Lowest level of a hexomino with hard, free and attractive walls

· · A ·
· B C D
E F · ·

In the union of these 6 unit squares, a particle has the energy ∫|∇ψ|² + ∮αψ², so that ∂ψ/∂n + αψ = 0 on the boundary. Here α = −1 along the left of E, the right of A and the top of D; α = 0 (free, or Neumann) along the bottom of EF, the bottom of CD and the top of A; and α = ∞ (hard, ψ = 0) on every other wall. Bound the lowest eigenvalue λ, in the continuum, and decide its sign. How does λ respond to a change of one wall?

Bounds are rounded outwards (lower ones down, upper ones up). Gaps come from the printed numbers.

Along a straight run of squares, the energy per unit probability is at least the lowest level of an interval with the same length and end coefficients.

direction | runs | length | α at the ends | level ≥
along x | A | 1 | −1, ∞ | 0
along x | BCD | 3 | ∞, ∞ | 1.096
along x | EF | 2 | −1, ∞ | −0.917
along y | AC | 2 | 0, 0 | 0
along y | BF | 2 | 0, ∞ | 0.616
along y | D | 1 | −1, 0 | −1.440
along y | E | 1 | 0, ∞ | 2.467

No square's two runs are cheaper than D's, so slicing gives λ ≥ −0.344.

From above, try a piecewise bilinear ψ with these corner values:

 ·  ·  0 17  ·
 ·  0  0  9  0
 0  0  0  4  0
 0  0  0  ·  ·

Summed over A to F, ∫|∇ψ|² = (1174 + 0 + 316 + 316 + 0 + 0)/6 = 301 and ∫ψ² = (2092 + 0 + 532 + 532 + 0 + 0)/36 = 263/3. The integral of ψ² is 604/3 where α = −1. So λ ≤ 299/263 ≤ 1.137.

Hersch's method gives each shared edge its own number p, and adds p∫ψ² over that edge to the energy on one side and −p∫ψ² on the other, which changes nothing in total. Each square then separates into intervals with these Robin coefficients at their ends (α at walls), and λ is at least the lowest square's level. The table gives each interval's two coefficients and its ground state, with rounded constants and coordinates measured within the square, and adds up the exact levels, each rounded down.

square | x ends: ground state | y ends: ground state | level ≥
A | (∞, −1): x | (0.7, 0): cos(0.751(1−y)) | 0.563
B | (∞, −2.1): sinh(2.03x) | (1.6, ∞): sin(2.20(1−y)) | −4.116 + 4.838 = 0.722
C | (2.1, 0.2): sin(1.21x + 0.52) | (0, −0.7): cosh(0.948y) | 1.467 − 0.898 = 0.569
D | (−0.2, ∞): sin(1.43(1−x)) | (0, −1): cosh(1.20y) | 2.050 − 1.440 = 0.610
E | (−1, −0.6): cosh(1.38(1−x) − 0.47) | (0, ∞): cos(πy/2) | −1.908 + 2.467 = 0.559
F | (0.6, ∞): sin(1.88(1−x)) | (0, −1.6): cosh(1.71y) | 3.533 − 2.920 = 0.613

Hence λ ≥ 0.559, set by E. Subdividing tightens this. Each row below uses the optimal p on its grid for the lower bound, and Rayleigh–Ritz with piecewise biquadratic functions for the upper one. The best trial state's kinetic energy is 2.89. Graded parts grow as 1:3:5:… from both ends.

parts per side | numbers p | functions | lower | upper | gap/kinetic energy | time
1 | 5 | 24 | 0.574 | 0.767 | 6.7% | 10 ms
2 equal | 34 | 98 | 0.647 | 0.745 | 3.4% | 20 ms
4 graded | 164 | 390 | 0.694 | 0.730 | 1.2% | 40 ms
8 graded | 712 | 1550 | 0.712 | 0.726 | 0.48% | 80 ms
16 graded | 2960 | 6174 | 0.7192 | 0.7239 | 0.16% | 0.4 s

The attraction is too weak to pull λ below zero, which the printed certificate is the first to prove.

With a single wall changed, the same two methods give these enclosures of λ, for seven of the twelve walls.

wall | α | lower | upper
right of A | −1 → 0 | 1.493 | 1.497
bottom of CD | 0 → ∞ | 1.048 | 1.051
top of A | 0 → ∞ | 1.489 | 1.494
left of E | −1 → 0 | 0.7173 | 0.7245
bottom of EF | 0 → ∞ | 0.7175 | 0.7246
top of D | −1 → 0 | 0.9313 | 0.9397
left of A | ∞ → 0 | −0.335 | −0.310